Barta's bound for the XY model on a triangulated polyhedron with 18 vertices

For 18 spins 1/2, H = Σ (−SᵢˣSⱼˣ − SᵢʸSⱼʸ) over 48 bonds: the path 1–2–…–18, 1–5, 1–7, 1–8, 2–4, 2–5, 2–8, 2–9, 3–9, 3–15, 4–13, 4–14, 4–15, 5–7, 5–13, 6–12, 6–13, 7–11, 7–12, 8–10, 8–11, 9–15, 9–17, 10–17, 11–17, 11–18, 12–16, 12–18, 13–16, 14–16, 15–17, 16–18. Bound the lowest energy E with total Sᶻ = 0, and the step from E to the lowest energy with Sᶻ = 1.

Bounds are rounded outwards (lower ones down, upper ones up) unless marked “about”, and the stars' minima are rounded down. Errors and the step's range come from the printed bounds.

Every exchange element is −1/2, though the graph has odd loops, so E ≥ min Hψ/ψ for any ψ > 0 on the 48,620 configurations with 9 spins down. If a counts antiparallel bonds, ψ = 1 has Hψ/ψ = −0.5a. As a is at most 32 and averages 48×2×9×9/(18×17) = 432/17, −16 ≤ E ≤ −12.705.

Take ψ = tᵃ with t = 1.09. Exchanging an antiparallel bond's spins adds −½t^(the change in a) to the diagonal energy. The worst configuration at each a:
a | configurations | down spins of the worst | Hψ/ψ
32 | 492 | {1,2,4,6,10,11,12,15,16} | −½(6 + 26t⁻²) ≥ −13.942
30 | 4268 | {2,3,5,7,10,11,12,14,16} | −½(t² + 16 + 13t⁻²) ≥ −14.065
28 | 10,848 | {1,3,4,7,10,11,12,13,15} | −½(7t² + 14 + 7t⁻²) ≥ −14.105
26 | 13,020 | {1,3,4,7,10,11,12,14,15} | −½(14t² + 10 + 2t⁻²) ≥ −14.159
24 | 10,448 | {3,4,7,8,10…14} | −½(t⁶ + 2t⁴ + 15t² + 6) ≥ −14.161
22 | 5748 | {3,6…12,14} | −½(t⁶ + 8t⁴ + 7t² + 4 + 2t⁻²) ≥ −13.485
20 | 2436 | {3…7,10,11,12,13} | −½(2t⁶ + 8t⁴ + 8t² + 2) ≥ −13.076
18 | 964 | {2,3,6…12} | −½(2t⁶ + 11t⁴ + 4t² + 1) ≥ −12.317
16 | 324 | {1,2,3,5…9,15} | −½(5t⁶ + 6t⁴ + 4t² + t⁻²) ≥ −11.225
14 | 72 | {1,2,3,5…10} | −½(6t⁶ + 6t⁴ + 2t²) ≥ −10.455
So E ≥ −14.161. Raising t worsens the row a = 24, and lowering it a = 30. Numerically, those values of a hold 12% and 20% of the true state's weight.

For comparison, a star of d bonds with Sᶻ = m has its lowest level at −Δ/4 − ½√((d+1)²/4 + (Δ² − 1)m²) if |m| ≤ (d − 1)/2, where Δ = 0 is the zz coupling. Its polarized states, at Δd/4, lie higher. H is half the sum of the stars of 4 and 6 bonds around every site, with the minima −½√(2.5² − 1×0.5²) and −½√(3.5² − 1×0.5²), so E ≥ ½(−6×1.225 − 12×1.733) = −14.073.

The eigenvector certifies −13.23742 ≤ E ≤ −13.23741. Barta's and Rayleigh's bounds, each optimized, with parameters counted after symmetry and errors relative to that upper end:
  tᵃ (1 parameter, 0.1 s): −14.103 (6.5%) and −13.183 (0.41%)
  a factor per bond (6 parameters, 0.2 s): −13.933 (5.3%) and −13.194 (0.33%)
  + pairs at distance 2 (15 parameters, 0.3 s): −13.453 (1.6%) and −13.2361 (0.0099%)
  + all pairs (17 parameters, 0.3 s): −13.385 (1.1%) and −13.23685 (0.0042%)
Rayleigh's best t is about 1.119, and at its unrounded value Barta's bound is about −14.9.

With 8 spins down, such functions give [−13.24, −13.07467]. So by them alone the step lies between −13.24 + 13.23685 = −0.00315 and −13.07467 + 13.385 = 0.31033, which doesn't even show its sign. That sector's eigenvector certifies [−13.07527, −13.07526], and the two eigenvectors narrow the difference to [0.16214, 0.16216].